Two-electron density-matrix bounds for fluorine azide (FNNN), (10e, 10o)

The model geometry is planar Cs, with these bond lengths in Å: N1–F 1.35; N1–N2 1.24; N2–N3 1.13. Angles: N1–N2–N3 180°, F–N1–N2 113°. H is the Coulomb Hamiltonian of 10 electrons in the 10 natural orbitals of a ¹A′ CASSCF/def2-SVP solution, with 10 inner orbitals (8 a′, 2 a″) kept full. This finite model is defined by its integrals in double precision, and its lower bounds say nothing about the continuum.

Orbitals (Cs labels; main atomic weights):
1 (a′): σ(N–N); N2 2s 45%, N1 2p 35%
2 (a′): σ(N–N); N2 2p 43%, N3 2p 39%
3 (a′): σ(N1–F); F 2p 55%, N1 2p 33%
4 (a″): π(N2–N3); N3 2p 62%, N2 2p 27%
5 (a′): in-plane π(N2–N3); N2 2p 47%, N3 2p 42%
6 (a′): in-plane π*(N2–N3); N3 2p 53%, N2 2p 34%
7 (a″): π*(N–N); N2 2p 41%, N3 2p 36%
8 (a′): σ*(N1–F); N1 2p 43%, F 2p 25%
9 (a′): σ*(N–N); N2 2s 41%, N3 2p 25%, N1 2p 15%
10 (a′): σ*(N–N); N2 2p 36%, N1 2p 32%

The determinant Φ with occupations |2222200000⟩ lies at −262.3751 hartree. E is H's lowest singlet eigenvalue, in millihartree (mEh) from there, and −E will be called the correlation energy. How closely does each positivity condition bound E, and what does it forbid?

Energy bounds are rounded outwards (lower ones down, upper ones up). The gaps and percentages that follow come from the printed numbers, and are rounded down where marked ≥.

⟨H⟩ is linear in the one- and two-electron density matrices (the moments), so its minimum under conditions that every state obeys is a lower bound, here certified in interval arithmetic. The minimizing moments are called the optimum. With annihilators a, occupations n = a†a and their total N, ⟨B†B⟩ ≥ 0 for any linear combination B of monomials aa (D), a†a† (Q) or a†a (G). For aaa (T1) or a†aa (T2), the three-electron terms cancel in ⟨B†B + BB†⟩ ≥ 0. The moments are spin-invariant, and obey the sum rules ⟨X(N − 10)⟩ = ⟨XS_z⟩ = 0 for X = 1 or a†a. So the 10 electrons form 15 singlet and 30 triplet pairs, as do the 10 holes. The 1,526 distinct moments fill blocks of these sizes.
operators | A′ | A″
D, Q, spin 0 | 39 | 16
D, Q, spin 1 | 29 | 16
G, spin 0 | 68 | 32
G, spin 1 | 68 | 32
T1, spin 1/2 | 200 | 130
T1, spin 3/2 | 64 | 56
T2, spin 1/2 | 608 | 392
T2, spin 3/2 | 264 | 186

H couples Φ by V = 248 mEh to a function with occupations |2221111000⟩ that lies Δ = 1243 above it, so those two alone reach about Δ/2 − √(V² + Δ²/4) = −48. Full CI (9,996 ¹A′ functions) gives a state Ψ with the leading weights |2222200000⟩ 0.904, |2221111000⟩ 0.017, |2222020000⟩ 0.015, |2220202000⟩ 0.013, |2202200200⟩ 0.0091, |2121201010⟩ 0.0045 and occupations 1.986, 1.979, 1.961, 1.942, 1.931, 0.072, 0.057, 0.038, 0.023, 0.012. Ψ proves E ≤ −195.378 and is numerically exact, so a lower bound's gap to that is its own slack. Among cheaper upper bounds, CISD (207 functions) gives −178.7, CISDT (1,091 functions) gives −179.9 and CISDTQ (3,425 functions) gives −194.72.

In the ladder, Pauli caps each spin orbital at one electron. An eigenvalue is the least value of a condition's mean square over B with coefficients of norm 1, and the last column has those below −10⁻⁵ of the next two conditions, at each optimum.
conditions | E ≥ | gap | gap over −E | seconds | eigenvalues
D | −9160 | 8964.622 | 4588% | 1.7 | Q −4.0, G −20
D+Pauli | −6411 | 6215.622 | 3181% | 1.6 | Q −1.0, G −7.3
DQ | −2069 | 1873.622 | 959% | 1.5 | G −4.0, T1 −0.50
DG | −225.5 | 30.122 | 15% | 2.3 | Q −0.049, T1 −0.048
DQG | −218.5 | 23.122 | 12% | 2.7 | T1 −0.0078, T2 −0.011
DQG+T1 | −205.20 | 9.822 | 5.0% | 5.8 | T2 −0.0037
DQG+T2 | −196.602 | 1.224 | 0.63% | 62 | –
DQG+T1+T2 | −196.602 | 1.224 | 0.63% | 66 | –

D alone lets orbital 3 [σ(N1–F)] hold 4.35 electrons, and Pauli closes 31% of the D gap.

The D+Pauli optimum violates Q, for example on orbital 2 [σ(N–N)]. For B = a†₂↑a†₂↓, B†B = (1−n₂↑)(1−n₂↓) = 1 − n₂↑ − n₂↓ + n₂↑n₂↓ has the mean 0.003 in Ψ, but −0.983 in that optimum. In all, Q closes 70% of the D+Pauli gap. Imposing this inequality alone gives E ≥ −6309, or 2.3% of the gain from Q.

The DQ optimum violates G, for example on orbitals 1 [σ(N–N)], 4 [π(N2–N3)] and 10 [σ*(N–N)]. Take B₁ = a†₄↑a₁↓ and B₂ = a†₄↑a₁₀↓.
rounded mean of | Ψ | DQ
B₁†B₁ = n₁↓(1−n₄↑) = n₁↓ − n₁↓n₄↑ | 0.028 | −0.053
B₂†B₂ = (1−n₄↑)n₁₀↓ = n₁₀↓ − n₄↑n₁₀↓ | 0.000 | −0.164
B₁†B₂ = (1 − n₄↑)a†₁↓a₁₀↓ | 0.000 | 0.606
The last column's −0.164 for B₂ is already impossible, and the cross term makes it worse. For B = B₁ − B₂, ⟨B†B⟩ = −0.053 − 0.164 − 2×0.606 = −1.429, against 0.028 in Ψ. In all, G closes 99% of the DQ gap. Imposing this 2×2 block alone gives E ≥ −2051, or 1.0% of the gain from G. All of G on these 3 orbitals gives E ≥ −2046, or 1.2% of that gain.

The DG optimum violates Q, for example on orbitals 4 [π(N2–N3)], 5 [in-plane π(N2–N3)] and 6 [in-plane π*(N2–N3)]. Take B₁ = a†₆↑a†₆↓, B₂ = a†₅↑a†₅↓ and B₃ = a†₄↑a†₄↓.
rounded mean of | Ψ | DG
B₁†B₁ = (1−n₆↑)(1−n₆↓) = 1 − n₆↑ − n₆↓ + n₆↑n₆↓ | 0.948 | 0.946
B₂†B₂ = (1−n₅↑)(1−n₅↓) = 1 − n₅↑ − n₅↓ + n₅↑n₅↓ | 0.019 | 0.019
B₃†B₃ = (1−n₄↑)(1−n₄↓) = 1 − n₄↑ − n₄↓ + n₄↑n₄↓ | 0.016 | 0.014
B₁†B₂ = a₆↓a₆↑a†₅↑a†₅↓ = a†₅↑a†₅↓a₆↓a₆↑ | −0.125 | −0.141
B₁†B₃ = a₆↓a₆↑a†₄↑a†₄↓ = a†₄↑a†₄↓a₆↓a₆↑ | −0.018 | −0.038
B₂†B₃ = a₅↓a₅↑a†₄↑a†₄↓ = a†₄↑a†₄↓a₅↓a₅↑ | 0.004 | −0.013
For B = B₁ + 4B₂ + 3B₃, the last column gives ⟨B†B⟩ = 0.946 + 16×0.019 + 9×0.014 − 8×0.141 − 6×0.038 − 24×0.013 = −0.292, against 0.384 in Ψ. In all, Q closes 23% of the DG gap. Imposing this 3×3 block alone gives E ≥ −225.2, or 4.3% of the gain from Q. All of Q on these 3 orbitals gives E ≥ −225.2, or 4.3% of that gain.

The DQG optimum violates T1, for example on orbitals 1 [σ(N–N)], 4 [π(N2–N3)] and 7 [π*(N–N)]. Take B₁ = a₇↑a₁↓a₁↑ and B₂ = a₇↑a₄↓a₄↑ (braces are anticommutators).
rounded mean of | Ψ | DQG
{B₁†, B₁} = n₁↑n₁↓n₇↑ + (1−n₁↑)(1−n₁↓)(1−n₇↑) = 1 − n₁↑ − n₁↓ − n₇↑ + n₁↑n₁↓ + n₁↑n₇↑ + n₁↓n₇↑ | 0.0305 | 0.0269
{B₂†, B₂} = n₄↑n₄↓n₇↑ + (1−n₄↑)(1−n₄↓)(1−n₇↑) | 0.0010 | −0.0008
{B₁†, B₂} = [n₇↑ + (1−n₇↑)]a†₁↑a†₁↓a₄↓a₄↑ = a†₁↑a†₁↓a₄↓a₄↑ | 0.0024 | 0.0075
The last column's −0.0008 for B₂ is already impossible, and the cross term makes it worse. For B = B₁ − 3B₂, ⟨B†B + BB†⟩ = 0.0269 − 9×0.0008 − 6×0.0075 = −0.0253, against 0.0251 in Ψ. In all, T1 closes 58% of the DQG gap. Imposing this 2×2 block alone gains next to nothing. All of T1 on these 3 orbitals gives E ≥ −218.3, or 1.5% of the gain from T1.

The DQG optimum violates T2, for example on orbitals 4 [π(N2–N3)], 7 [π*(N–N)] and 8 [σ*(N1–F)]. For B = a†₈↑a₇↑a₄↑, {B†, B} = n₄↑n₇↑(1−n₈↑) + (1−n₄↑)(1−n₇↑)n₈↑ = n₈↑ + n₄↑n₇↑ − n₄↑n₈↑ − n₇↑n₈↑ has the mean 0.0017 in Ψ, but −0.0015 in that optimum. In all, T2 closes 95% of the DQG gap. Imposing this inequality alone gains next to nothing. All of T2 on these 3 orbitals gains next to nothing.

T2 closes 88% of the DQG+T1 gap. Its eigenvalue −0.0037 at that optimum belongs to B = 0.33 n₆↑a₅↑ + 0.24 n₈↑a₃↑ + 0.24 n₈↓a₃↑ − 0.23 n₃↓a₃↑ + 0.22 a†₆↑a₈↑a₅↑ + …

The optima's moments, here and above, are uncertified. In this selection, n with no arrow counts both spins, and S is an orbital's spin.
rounded mean of | Ψ | DQG+T1+T2 | DQG+T1 | DQG | DQ
n₁ | 1.986 | 1.985 | 1.983 | 1.978 | 1.000
n₂ | 1.979 | 1.978 | 1.976 | 1.976 | 1.000
n₃ | 1.961 | 1.961 | 1.959 | 1.959 | 1.000
n₄ | 1.942 | 1.941 | 1.935 | 1.931 | 1.000
n₅ | 1.931 | 1.929 | 1.924 | 1.920 | 1.000
n₆ | 0.072 | 0.073 | 0.080 | 0.086 | 1.000
n₇ | 0.057 | 0.059 | 0.063 | 0.066 | 1.000
n₈ | 0.038 | 0.038 | 0.040 | 0.041 | 1.000
n₉ | 0.023 | 0.023 | 0.026 | 0.027 | 1.000
n₁₀ | 0.012 | 0.012 | 0.013 | 0.017 | 1.000
a†₆↑a†₆↓a₅↓a₅↑ | −0.125 | −0.126 | −0.129 | −0.135 | 0.142
a†₇↑a†₇↓a₄↓a₄↑ | −0.119 | −0.120 | −0.124 | −0.124 | −0.014
a†₈↑a†₈↓a₃↓a₃↑ | −0.099 | −0.099 | −0.100 | −0.103 | 0.124
S₄·S₇ | −0.016 | −0.015 | −0.017 | −0.017 | 0.094
S₅·S₆ | −0.014 | −0.013 | −0.014 | −0.014 | −0.279

So −196.602 ≤ E ≤ −195.378. CISD provably holds at least 178.7/218.5 ≥ 81.7% of the correlation energy by DQG, and 178.7/196.602 ≥ 90.8% by DQG+T1+T2.